Ising model on the spinel cation lattice, with J₁, J₂, J₃, J₄, J₅ and J₅′

The infinite spinel cation lattice has sites (1,1,−3), (3,−1,−1) of type A and (0,0,0), (2,2,0), (2,0,2), (0,2,2) of type B, repeated with periods (4,4,0), (4,0,4) and (0,4,4), with metric R² = x² + y² + z². Each site has a spin σ = ±1, and H = Σ J σᵢσⱼ, counting each pair once, with couplings labelled by symmetry class.

class | R² | example | pairs per site
1 | 8 | (0,0,0) to (2,2,0), B–B | 2
2 | 11 | (−3,1,1) to (0,0,0), A–B | 4
3 | 12 | (−1,3,−1) to (−3,1,1), A–A | 2/3
4 | 24 | (0,0,0) to (4,−2,2), B–B | 4
5 | 27 | (5,1,1) to (0,0,0), A–B | 4
5′ | 27 | (3,3,3) to (0,0,0), A–B, Δz = ±3 | 4/3

Bound the ground-state energy per site, E₀, for (J₁, J₂, J₃, J₄, J₅, J₅′) = (10, 4, 7, 3, −2, 2), (5, −2, 4, 2, 1, −1) and (12, 7, 3, 3, −1, −3).

With spatial averages C = ⟨σᵢσⱼ⟩, the energy per site is E = 2J₁C₁ + 4J₂C₂ + (2/3)J₃C₃ + 4J₄C₄ + 4J₅C₅ + (4/3)J₅′C₅′. An inequality that holds in every state of a small cluster can be averaged over all the cluster's symmetry images. That makes it a linear constraint on these moments in any configuration, periodic or not. Below, a, b, c, … are the values on a cluster's sites, in order, and brackets give the classes of their pairs. Each step adds a constraint that the last optimum violates, and minimizes E again. The steps were picked from a wider search, with the final certificate known.

For (10, 4, 7, 3, −2, 2), E = 20C₁ + 16C₂ + (14/3)C₃ + 12C₄ − 8C₅ + (8/3)C₅′. Term by term, E ≥ −190/3 at the moments (C₁, C₂, C₃, C₄, C₅, C₅′) = (−1, −1, −1, −1, 1, −1).
On the equilateral triangle a (−4,2,−2), b (0,0,0), c (−2,4,2) [all pairs in class 4], ⟨(a+b+c)²⟩ = 3 + 6C₄ ≥ 1, as the sum is odd, so L₁ = 1 + 3C₄ ≥ 0. It was −2 at the last optimum; now linear programming gives E ≥ −166/3 at (−1, −1, −1, −1/3, 1, −1).
On the triangle a (0,0,0), b (5,1,1), c (0,2,2) [ac in class 1; ab, bc in 5], (a−b+c)² ≥ 1 gives L₂ = 1 + C₁ − 2C₅ ≥ 0. It was −2; now E ≥ −142/3 at (−1, −1, −1, −1/3, 0, −1).
On a (3,−1,−1), b (0,0,0), c (2,2,0), d (2,0,2), e (0,2,2) [bc, bd, be, cd, ce, de in 1; ab, ac, ad in 2; ae in 5′], ⟨(a+b+c+d+e)²⟩ = 5 + 12C₁ + 6C₂ + 2C₅′ ≥ 1, so L₃ = 2 + 6C₁ + 3C₂ + C₅′ ≥ 0. It was −8; now E ≥ −26 at (0, −1, −1, −1/3, 1/2, 1).
On a (−4,2,−2), b (−1,3,−1), c (0,0,0), d (−3,1,1), e (−2,4,2) [ab, ad, bc, be, cd, de in 2; bd in 3; ac, ae, ce in 4], ⟨(a+b+c+d+e)²⟩ = 5 + 12C₂ + 2C₃ + 6C₄ ≥ 1, so L₄ = 2 + 6C₂ + C₃ + 3C₄ ≥ 0. It was −6; now E ≥ −18 at (−1/2, 0, −1, −1/3, 1/4, 1).
On (3,−1,−1), (0,0,0), (5,1,1) [ab in 2; ac in 3; bc in 5], (a−b+c)² ≥ 1 gives L₅ = 1 − C₂ + C₃ − C₅ ≥ 0. It was −1/4; now E ≥ −466/27 at (−13/27, −1/27, −7/9, −1/3, 7/27, 1).
On a (0,0,0), b (2,2,0), c (−3,1,1), d (2,0,2), e (0,2,2) [ab, ad, ae, bd, be, de in 1; ac, ce in 2; bc, cd in 5], ⟨(a+b−c+d+e)²⟩ = 5 + 12C₁ − 4C₂ − 4C₅ ≥ 1, so L₆ = 1 + 3C₁ − C₂ − C₅ ≥ 0. It was −2/3; now E ≥ −152/9 at (−2/9, −1/18, −2/3, −1/3, 7/18, −1/2).
The certificate is E + 152/9 = (19/9)L₁ + (7/3)L₂ + (8/3)L₃ + (17/9)L₄ + (25/9)L₅ + (5/9)L₆, in which no term is negative. From above, a search of periodic cells suggests σ = −1 only at (0,−2,−10), (−1,3,−9), (0,0,−8), (2,2,−8), (3,3,−5), (−2,2,−4), (0,4,−4), (1,1,−3), (0,0,0), (2,2,0), (1,5,1), (2,0,2), (1,1,5), (0,−2,6), (−2,0,6), (2,0,10), (0,2,10), (3,3,11), with periods (4,4,0), (4,−4,0), (0,0,24) (36-site cell). Per cell 44 of 72, 76 of 144, 20 of 24, 96 of 144, 44 of 144 and 36 of 48 pairs are antiparallel, which matches the optimum, so E₀ = −152/9.
Relative to the ordering energy (a uniformly random configuration’s energy minus this one’s), 152/9, the gap went 275%, 228%, 180%, 54%, 6.6%, 2.2%, 0, and dropping one constraint reopens it to 9.2% (L₁), 10% (L₂), 7.9% (L₃), 54% (L₄), 6.6% (L₅) or 2.2% (L₆). For general couplings the multipliers are (12J₄ + 9J₅′ − J₁ − 5J₂ − J₃ − J₅)/9 on L₁, (J₂ + 3J₅′ − J₁ − J₃ − 7J₅)/3 on L₂, 4J₅′/3 on L₃, (J₁ + 5J₂ + J₃ + J₅ − 9J₅′)/9 on L₄, (5J₃ + 9J₅′ − J₁ − 5J₂ − J₅)/9 on L₅ and (7J₁ − J₂ + J₃ + 7J₅ − 27J₅′)/9 on L₆. Varying J₂ alone, the proof holds for 3/5 ≤ J₂ ≤ 39/5.

For (5, −2, 4, 2, 1, −1), E = 10C₁ − 8C₂ + (8/3)C₃ + 8C₄ + 4C₅ − (4/3)C₅′. With L₁ to L₆, E ≥ −22 at (−1/3, 1, −1, −1/3, −1, 1).
On the sites of L₂, (a+b+c)² ≥ 1 gives L₇ = 1 + C₁ + 2C₅ ≥ 0. It was −4/3; now E ≥ −114/7 at (−1/7, 1, −3/7, −1/3, −3/7, 1).
On the sites of L₃, ⟨(b+c+d+e−a)²⟩ = 5 + 12C₁ − 6C₂ − 2C₅′ ≥ 1, so L₈ = 2 + 6C₁ − 3C₂ − C₅′ ≥ 0. It was −20/7; now E ≥ −118/9 at (1/3, 1, −2/3, −1/3, −2/3, 1).
On the sites of L₄, ⟨(a−b+c−d+e)²⟩ = 5 − 12C₂ + 2C₃ + 6C₄ ≥ 1, so L₉ = 2 − 6C₂ + C₃ + 3C₄ ≥ 0. It was −17/3; now E ≥ −10 at (−1/3, 0, −1, −1/3, −1/3, 0).
On the sites of L₅, (a+b+c)² ≥ 1 gives L₁₀ = 1 + C₂ + C₃ + C₅ ≥ 0. It was −1/3; now E ≥ −66/7 at (−1/3, 1/21, −5/7, −1/3, −1/3, −1/7).
On the sites of L₆, ⟨(a+b+c+d+e)²⟩ = 5 + 12C₁ + 4C₂ + 4C₅ ≥ 1, so L₁₁ = 1 + 3C₁ + C₂ + C₅ ≥ 0. It was −2/7; now E ≥ −28/3 at (−2/9, 1/18, −2/3, −1/3, −7/18, 1/2).
The certificate is E + 28/3 = (5/3)L₁ + L₇ + (4/3)L₈ + L₉ + (5/3)L₁₀ + (1/3)L₁₁. Take σ = −1 only at (0,−2,−10), (−2,0,−10), (0,0,−8), (1,5,−7), (−2,2,−4), (0,4,−4), (1,1,−3), (−1,3,−1), (0,0,0), (2,2,0), (3,3,3), (0,4,4), (0,−2,6), (−2,0,6), (−1,3,7), (2,0,10), (0,2,10), (1,1,13), with periods (4,4,0), (4,−4,0), (0,0,24) (36-site cell). Per cell 44 of 72, 68 of 144, 20 of 24, 96 of 144, 100 of 144 and 12 of 48 pairs are antiparallel, which matches the optimum, so E₀ = −28/3.
Relative to the ordering energy, 28/3, the gap went 136%, 74%, 40%, 7.1%, 1.0%, 0, and dropping one constraint reopens it to 7.1% (L₁), 7.1% (L₇), 7.1% (L₈), 40% (L₉), 7.1% (L₁₀) or 1.0% (L₁₁). For general couplings the multipliers are (5J₂ + 12J₄ + J₅ − J₁ − J₃ − 9J₅′)/9 on L₁, (7J₅ − J₁ − J₂ − J₃ − 3J₅′)/3 on L₇, −4J₅′/3 on L₈, (J₁ − 5J₂ + J₃ − J₅ + 9J₅′)/9 on L₉, (5J₂ + 5J₃ + J₅ − J₁ − 9J₅′)/9 on L₁₀ and (7J₁ + J₂ + J₃ − 7J₅ + 27J₅′)/9 on L₁₁. Varying J₄ alone, the proof holds for J₄ ≥ 3/4.

For (12, 7, 3, 3, −1, −3), E = 24C₁ + 28C₂ + 2C₃ + 12C₄ − 4C₅ − 4C₅′. With L₁ to L₁₁, E ≥ −74/3 at (−1/3, −1/3, 1, −1/3, 1/3, 1).
On (2,4,−2), (0,0,0), (5,1,1) [ab in 4; bc in 5; ac in 5′], (a+b−c)² ≥ 1 gives L₁₂ = 1 + C₄ − C₅ − C₅′ ≥ 0. It was −2/3; now E ≥ −22 at (−1/5, −3/5, 1, 1/5, 1/5, 1).
On (0,0,0), (−3,1,1), (0,2,2) [ac in 1; ab, bc in 2], (a+b+c)² ≥ 1 gives L₁₃ = 1 + C₁ + 2C₂ ≥ 0. It was −2/5; now E ≥ −62/3 at (−1/3, −1/3, −1, 1/3, 1/3, 1).
On (−1,3,−1), (0,0,0), (−3,1,1) [ab, bc in 2; ac in 3], (a+b+c)² ≥ 1 gives L₁₄ = 1 + 2C₂ + C₃ ≥ 0. It was −2/3; now E ≥ −474/23 at (−7/23, −8/23, −7/23, 3/23, 6/23, 20/23).
On a (0,−2,−2), b (3,−1,−1), c (0,0,0), d (2,2,0), e (2,0,2) [ac, cd, ce, de in 1; ab, bc, bd, be in 2; ad, ae in 4], ⟨(a+b+c+d+e)²⟩ = 5 + 8C₁ + 8C₂ + 4C₄ ≥ 1, so L₁₅ = 1 + 2C₁ + 2C₂ + C₄ ≥ 0. It was −4/23; now E ≥ −58/3 at (−1/3, −1/3, −1/3, 1/3, 1/3, 1).
On a (2,−2,−4), b (4,0,−4), c (5,−3,−3), d (1,1,−3), e (2,−4,−2), f (0,−2,−2), g (6,0,−2), k (4,2,−2), l (3,−1,−1), m (4,−4,0), o (6,−2,0), p (0,0,0), r (2,2,0), s (1,−3,1), t (5,1,1), u (4,−2,2), v (2,0,2), add these lines, whose means follow the arrows:
  4(ab + em + fp + go + kr + uv) + 3(ae + af + bg + bk + ef + gk + mo + mu + ou + pr + pv + rv) → 60C₁
  6(al + bl + el + fl + gl + kl + lm + lo + lp + lr + lu + lv) + 2(ac + ad + bc + bd + ce + cg + cm + co + df + dk + dp + dr + es + fs + gt + kt + ms + ot + ps + rt + su + sv + tu + tv) → 120C₂
  4(cl + dl + ls + lt) → 16C₃
  ag + ak + am + ap + be + bf + bo + br + eo + ep + eu + fm + fr + fv + gm + gr + gu + ko + kp + kv + mv + ov + pu + ru → 24C₄
Over 2¹⁷ states the least sum is −44, so L₁₆ = 11 + 15C₁ + 30C₂ + 4C₃ + 6C₄ ≥ 0. It was −10/3; now E ≥ −53/3 at (−1/3, −1/3, 1/2, 1/3, 1/3, 1).
On a (1,1,−3), b (−2,−2,0), c (0,0,0), d (−3,1,1), e (0,2,2) [bc, ce in 1; ac, bd, cd, de in 2; be in 4; ae in 5; ab in 5′; ad in a further class 6, with R² = 32], ⟨(b+c+d+e−a)²⟩ = 5 + 4C₁ + 4C₂ + 2C₄ − 2C₅ − 2C₅′ − 2C₆ ≥ 1, so 2 + 2C₁ + 2C₂ + C₄ − C₅ − C₅′ − C₆ ≥ 0. On the centred tetrahedron a (5,−3,−3), b (1,1,−3), c (3,−1,−1), d (1,−3,1), e (5,1,1) [ac, bc, cd, ce in 3; ab, ad, ae, bd, be, de in 6], ⟨(a+b−c+d+e)²⟩ = 5 − 8C₃ + 12C₆ ≥ 1, so 1 − 2C₃ + 3C₆ ≥ 0. Adding these two with weights 3 and 1 cancels C₆ and leaves L₁₇ = 7 + 6C₁ + 6C₂ − 2C₃ + 3C₄ − 3C₅ − 3C₅′ ≥ 0. It was −1; now E ≥ −1567/90 at (−29/90, −49/180, 13/60, 17/90, 11/36, 53/60).
On a (0,−4,−4), b (−4,0,−4), c (1,1,−3), d (0,−2,−2), e (−2,0,−2), f (3,−1,−1), g (−1,3,−1), k (−4,−4,0), l (−2,−2,0), m (0,0,0), o (2,2,0), p (4,4,0), r (1,−3,1), s (−3,1,1), t (2,0,2), u (0,2,2), v (−1,−1,3), w (4,0,4), β (0,4,4), add:
  3(de + dl + el + ot + ou + tu) + 2(dm + em + lm + mo + mt + mu) + ad + be + kl + op + tw + uβ → 36C₁
  2(do + dt + eo + eu + lt + lu) + ae + al + bd + bl + dk + ek + ow + oβ + pt + pu + tβ + uw → 24C₄
  −(ct + cu + dg + dv + ef + ev + fl + gl + or + os + ru + st) → −12C₅
  −(af + bg + cl + cp + ds + er + fu + gt + kv + ov + rw + sβ) → −12C₅′
Over 2¹⁹ states the least sum is −20, so L₁₈ = 5 + 9C₁ + 6C₄ − 3C₅ − 3C₅′ ≥ 0. It was −1/3; now E ≥ −120/7 at (−1/3, −2/7, 2/7, 5/21, 2/7, 6/7).
The certificate is E + 120/7 = (1/70)L₆ + (1/70)L₈ + (36/35)L₁₅ + (16/21)L₁₆ + (11/21)L₁₇ + (169/210)L₁₈. Take σ = −1 only where 5x − 3y + z ≡ 0, 1, 4, 7, 8, 16 mod 24 (18-site cell). Per cell 24 of 36, 44 of 72, 4 of 12, 32 of 72, 28 of 72 and 4 of 24 pairs are antiparallel, and the moments are (−1/3, −2/9, 1/3, 1/9, 2/9, 2/3), so −120/7 ≤ E₀ ≤ −142/9. The gap, (16/21)·(4/3) + (11/21)·(2/3) = 86/63, comes from L₁₆ = 4/3 and L₁₇ = 2/3. The search did not close it.
Relative to the ordering energy, 142/9, the gap went 56%, 39%, 31%, 31%, 23%, 12%, 10%, 8.7%, and dropping one constraint widens it to 11% (L₁₅), 23% (L₁₆), 12% (L₁₇) or 10% (L₁₈). Dropping just L₆ or L₈ costs nothing. The simpler choice of σ = +1 only at (−2,−2,0), (0,0,0), (0,8,0), (1,5,1), (3,3,3), with periods (4,0,4), (0,4,4), (4,4,−8) (12-site cell) has moments (−1/6, −1/4, 1/2, −1/6, 1/4, 1/4), so the certificate's nonzero terms are L₆ = 1/2, L₈ = 3/2, L₁₆ = 2, L₁₇ = 3/2 and L₁₈ = 1, and it lies (1/70)·(1/2) + (1/70)·(3/2) + (16/21)·2 + (11/21)·(3/2) + (169/210)·1 = 22/7 above the lower bound.

The searches whose results were kept took 2 s.